Mean-field theory and entanglement in the transverse-field Ising model on a trigonal bipyramid

Each site has a spin ½ with Pauli matrices X, Y, Z, and a string is a product of these. Is the lowest energy of a product of single-site states also a lower bound on the lowest eigenvalue E₀?
  (a) H = 3Z₁Z₂ + 3Z₁Z₃ + Z₁Z₄ + Z₁Z₅ + 3Z₂Z₃ + Z₂Z₄ + Z₂Z₅ + Z₃Z₄ + Z₃Z₅ − 4X₁ − 4X₂ − 4X₃ − 4X₄ − 4X₅
  (b) H = Z₁Z₂ + Z₁Z₃ + Z₁Z₄ + Z₁Z₅ + 3Z₂Z₃ + Z₂Z₄ + Z₂Z₅ + Z₃Z₄ + Z₃Z₅ − 4X₁ − 3X₂ − 3X₃ − 2X₄ − 4X₅

Bounds are rounded outwards (lower ones down, upper ones up). Percentages come from the rounded numbers as printed.

(a) Such a product, with Bloch vectors (xᵢ, yᵢ, zᵢ), has the energy E = 3z₁z₂ + 3z₁z₃ + z₁z₄ + z₁z₅ + 3z₂z₃ + z₂z₄ + z₂z₅ + z₃z₄ + z₃z₅ − 4x₁ − 4x₂ − 4x₃ − 4x₄ − 4x₅. Each vector has length at most 1, so with one Lagrange multiplier for each site,
  L = 4(x₁² + z₁²) + 4(x₂² + z₂²) + 4(x₃² + z₃²) + 4(x₄² + z₄²) + 4(x₅² + z₅²) ≤ 20,
and completing the squares gives
  2E + L + 20 = 4(x₁ − 1)² + 4(x₂ − 1)² + 4(x₃ − 1)² + 4(x₄ − 1)² + 4(x₅ − 1)² + (1/4)(z₁ + z₂ + z₃ + 4z₄)² + (1/4)(z₁ + z₂ + z₃ + 4z₅)² + (1/14)(7z₁ + 5z₂ + 5z₃)² + (1/84)(12z₂ + 5z₃)² + (17/12)z₃².
So every product of single-site states, and every mixture of them, has E ≥ −(20 + 20)/2 = −20.

Now allow entanglement, and take these blocks side by side (unnormalized, with Z = 1 on ↑):
  |↑↑↑⟩ + 2|↑↑↓⟩ + 2|↑↓↑⟩ + 2|↑↓↓⟩ + 2|↓↑↑⟩ + 2|↓↑↓⟩ + 2|↓↓↑⟩ + |↓↓↓⟩ on sites 1, 2 and 3, with ⟨X₁⟩ = ⟨X₂⟩ = ⟨X₃⟩ = 12/13, ⟨Z₁⟩ = ⟨Z₂⟩ = ⟨Z₃⟩ = 0, ⟨Z₁Z₂⟩ = ⟨Z₁Z₃⟩ = ⟨Z₂Z₃⟩ = −3/13
  |↑⟩ + |↓⟩ on site 4, with ⟨X₄⟩ = 1, ⟨Z₄⟩ = 0
  |↑⟩ + |↓⟩ on site 5, with ⟨X₅⟩ = 1, ⟨Z₅⟩ = 0
A term's mean is the product of its parts' means in the blocks. This gives ⟨H⟩ = 3·(−3/13) + 3·(−3/13) + 3·(−3/13) − 4·(12/13) − 4·(12/13) − 4·(12/13) − 4 − 4 = −275/13 ≤ −21.1538. That is 5.8% deeper than the bound on products. So mean-field theory gives no lower bound, and every ground state is entangled.

On any set of mutually anticommuting strings P, Σ⟨P⟩² ≤ 1, because the operator Σ⟨P⟩P has the mean Σ⟨P⟩² and squares to that same number. These inequalities can be added with weights. The weighted sets
  3 × {Z₁Z₂, X₁}
  3 × {Z₁Z₃, X₃}
  3 × {Z₂Z₃, X₂}
  1 × {Z₁Z₄, X₄}
  1 × {Z₂Z₄, X₄}
  1 × {Z₃Z₄, X₄}
  1 × {Z₁Z₅, X₅}
  1 × {Z₂Z₅, X₅}
  1 × {Z₃Z₅, X₅}
add up to 3⟨Z₁Z₂⟩² + 3⟨Z₁Z₃⟩² + ⟨Z₁Z₄⟩² + ⟨Z₁Z₅⟩² + 3⟨Z₂Z₃⟩² + ⟨Z₂Z₄⟩² + ⟨Z₂Z₅⟩² + ⟨Z₃Z₄⟩² + ⟨Z₃Z₅⟩² + 3⟨X₁⟩² + 3⟨X₂⟩² + 3⟨X₃⟩² + 3⟨X₄⟩² + 3⟨X₅⟩² ≤ 15. By Cauchy–Schwarz, with each squared coupling divided by its coefficient in that sum,
  ⟨H⟩² ≤ 15·(9/3 + 9/3 + 1 + 1 + 9/3 + 1 + 1 + 1 + 1 + 16/3 + 16/3 + 16/3 + 16/3 + 16/3) = 625,
so all states have ⟨H⟩ ≥ −25.

Hence −25 ≤ E₀ ≤ −21.1538, a gap of 18% of the trial energy's depth below the spectrum's mean (at 0). Numerically (uncertified) E₀ ≈ −21.3313, so the lower bound has 95% of the slack.

(b) Here E = z₁z₂ + z₁z₃ + z₁z₄ + z₁z₅ + 3z₂z₃ + z₂z₄ + z₂z₅ + z₃z₄ + z₃z₅ − 4x₁ − 3x₂ − 3x₃ − 2x₄ − 4x₅. With
  L = 4(x₁² + z₁²) + 3(x₂² + z₂²) + 3(x₃² + z₃²) + 2(x₄² + z₄²) + 4(x₅² + z₅²) ≤ 16,
we have
  2E + L + 16 = 4(x₁ − 1)² + 3(x₂ − 1)² + 3(x₃ − 1)² + 2(x₄ − 1)² + 4(x₅ − 1)² + (1/2)(z₁ + z₂ + z₃ + 2z₄)² + (1/4)(z₁ + z₂ + z₃ + 4z₅)² + (1/36)(z₁ + 9z₂ + 9z₃)² + (29/9)z₁².
So every product of single-site states has E ≥ −(16 + 16)/2 = −16.

Now allow entanglement, and take these blocks side by side:
  4|↑↑⟩ + 5|↑↓⟩ + 5|↓↑⟩ + 4|↓↓⟩ on sites 1 and 4, with ⟨X₁⟩ = ⟨X₄⟩ = 40/41, ⟨Z₁⟩ = ⟨Z₄⟩ = 0, ⟨Z₁Z₄⟩ = −9/41
  4|↑↑↑⟩ + 5|↑↑↓⟩ + 7|↑↓↑⟩ + 7|↑↓↓⟩ + 7|↓↑↑⟩ + 7|↓↑↓⟩ + 5|↓↓↑⟩ + 4|↓↓↓⟩ on sites 2, 3 and 5, with ⟨X₂⟩ = ⟨X₃⟩ = 126/139, ⟨Z₂⟩ = ⟨Z₃⟩ = ⟨Z₅⟩ = 0, ⟨X₅⟩ = 138/139, ⟨Z₂Z₃⟩ = −57/139, ⟨Z₂Z₅⟩ = ⟨Z₃Z₅⟩ = −9/139
This gives ⟨H⟩ = −9/41 + 3·(−57/139) − 9/139 − 9/139 − 4·(40/41) − 3·(126/139) − 3·(126/139) − 2·(40/41) − 4·(138/139) ≤ −16.8429. That is 5.3% deeper than the bound on products, so the ground state is entangled.

The weighted sets
  2 × {Z₁Z₂, X₁}
  2 × {Z₁Z₃, X₁}
  4 × {Z₂Z₃, X₂}
  2 × {Z₂Z₃, X₃}
  1 × {Z₁Z₄, X₁}
  1 × {Z₁Z₄, X₄}
  2 × {Z₂Z₄, X₄}
  2 × {Z₃Z₄, X₃}
  2 × {Z₁Z₅, X₅}
  2 × {Z₂Z₅, X₅}
  2 × {Z₃Z₅, X₅}
add up to 2⟨Z₁Z₂⟩² + 2⟨Z₁Z₃⟩² + 2⟨Z₁Z₄⟩² + 2⟨Z₁Z₅⟩² + 6⟨Z₂Z₃⟩² + 2⟨Z₂Z₄⟩² + 2⟨Z₂Z₅⟩² + 2⟨Z₃Z₄⟩² + 2⟨Z₃Z₅⟩² + 5⟨X₁⟩² + 4⟨X₂⟩² + 4⟨X₃⟩² + 3⟨X₄⟩² + 6⟨X₅⟩² ≤ 22. By Cauchy–Schwarz,
  ⟨H⟩² ≤ 22·(1/2 + 1/2 + 1/2 + 1/2 + 9/6 + 1/2 + 1/2 + 1/2 + 1/2 + 16/5 + 9/4 + 9/4 + 4/3 + 16/6) = 1892/5,
so all states have ⟨H⟩ ≥ −19.4526.

Hence −19.4526 ≤ E₀ ≤ −16.8429, a gap of 15% of the trial energy's depth below the spectrum's mean (at 0). Numerically E₀ ≈ −17.0233, so the lower bound has 93% of the slack.